Is there a bond in the 7gδ state of NeH¹⁰⁺?

An electron in ℝ³ has H = −½Δ − 10/r_A − 1/r_B in atomic units, with A and B fixed R apart. In ξ = (r_A+r_B)/R and η = (r_B−r_A)/R, the level that becomes 7g in the united atom, 7gδ, has axial angular momentum m = 2, 2 nodes in ξ and 2 nodes in η. With its energy E(R), does W = E + 10/R have a well, or dip under its limit at infinite R?

Bounds are rounded outwards (lower ones down, upper ones up), with distances after "good to" rounded up. The percentage and the limit on t come from the printed numbers, and are rounded down.

5dδ, 6fδ and 7gδ never cross, so at large R they end at −2 (n = 5 on A), −25/18 (n = 6 on A) and −50/49 (n = 7 on A), 7gδ with parabolic numbers n₁ = 2, n₂ = 2. There W ≈ −50/49 + 9/R + 294/(25R³) (uncertified), which repels at long range through the charges 1 and 9 of the fragments.

With E = −2p²/R², 2r_Ar_B(H−E) is the sum of X = −∂(ξ²−1)∂ + 4/(ξ²−1) + p²(ξ²−1) − 11Rξ on ξ > 1 and Y = −∂(1−η²)∂ + 4/(1−η²) + p²(1−η²) − 9Rη on |η| < 1. X's third eigenvalue α and Y's third β grow with p and cancel at the level, so 7gδ lies above a trial energy exactly when α + β > 0 there. On Laguerre and Legendre series, X and Y are diagonal plus a sum of squares. Dropping the squares beyond a cut gives exact floors under α and β, and zeroing the coefficients beyond it gives ceilings. At R = 42.6, cuts at N Laguerre and L Legendre terms give:
N | L | W ≥ | W ≤ | above −50/49?
4 | 14 | −1.552 | −0.609 | undecided
4 | 16 | −1.346 | −0.691 | undecided
4 | 18 | −0.951 | −0.750 | yes
4 | 20 | −0.903 | −0.786 | yes
4 | 23 | −0.823 | −0.806 | yes
4 | 26 | −0.810 | −0.808 | yes

By the virial theorem the product RE falls as R grows, with slope −⟨−½Δ⟩. So a floor under E at R keeps W ≥ −50/49 inwards as far as (RE + 10)/(−50/49). From R = 60:
E(60) ≥ −1.04, so RW ≥ 60×(−1.04) + 10 = −52.4, good to 51.4.
E(51.4) ≥ −1.04, so RW ≥ 51.4×(−1.04) + 10 = −43.456, good to 42.6.
E(42.6) ≥ −1.05, so RW ≥ 42.6×(−1.05) + 10 = −34.73, good to 34.1.
E(34.1) ≥ −1.05, so RW ≥ 34.1×(−1.05) + 10 = −25.805, good to 25.3.
E(25.3) ≥ −1.06, so RW ≥ 25.3×(−1.06) + 10 = −16.818, good to 16.5.
E(16.5) ≥ −1.08, so RW ≥ 16.5×(−1.08) + 10 = −7.82, good to 7.7.
E(7.7) ≥ −1.14, so RW ≥ 7.7×(−1.14) + 10 = 1.222, which isn't negative.
These 7 steps (0.1 s) prove W ≥ −50/49 for all R ≤ 60. They exclude neither a well above −50/49 nor one beyond 60. The 9/R alone would allow steps of 9/(50/49) ≈ 8.82; the first is 8.6, and the shortest but the last 8.5.

At R = 42.6, E ≤ −1.0437 lies at least 0.0232 under −50/49, which is at least 9.88% of the repulsion 10/42.6. Multiplying both charges by t and dividing R by t multiplies E by t² and the repulsion by t³, so 7gδ would dip under its limit for t < 0.0988.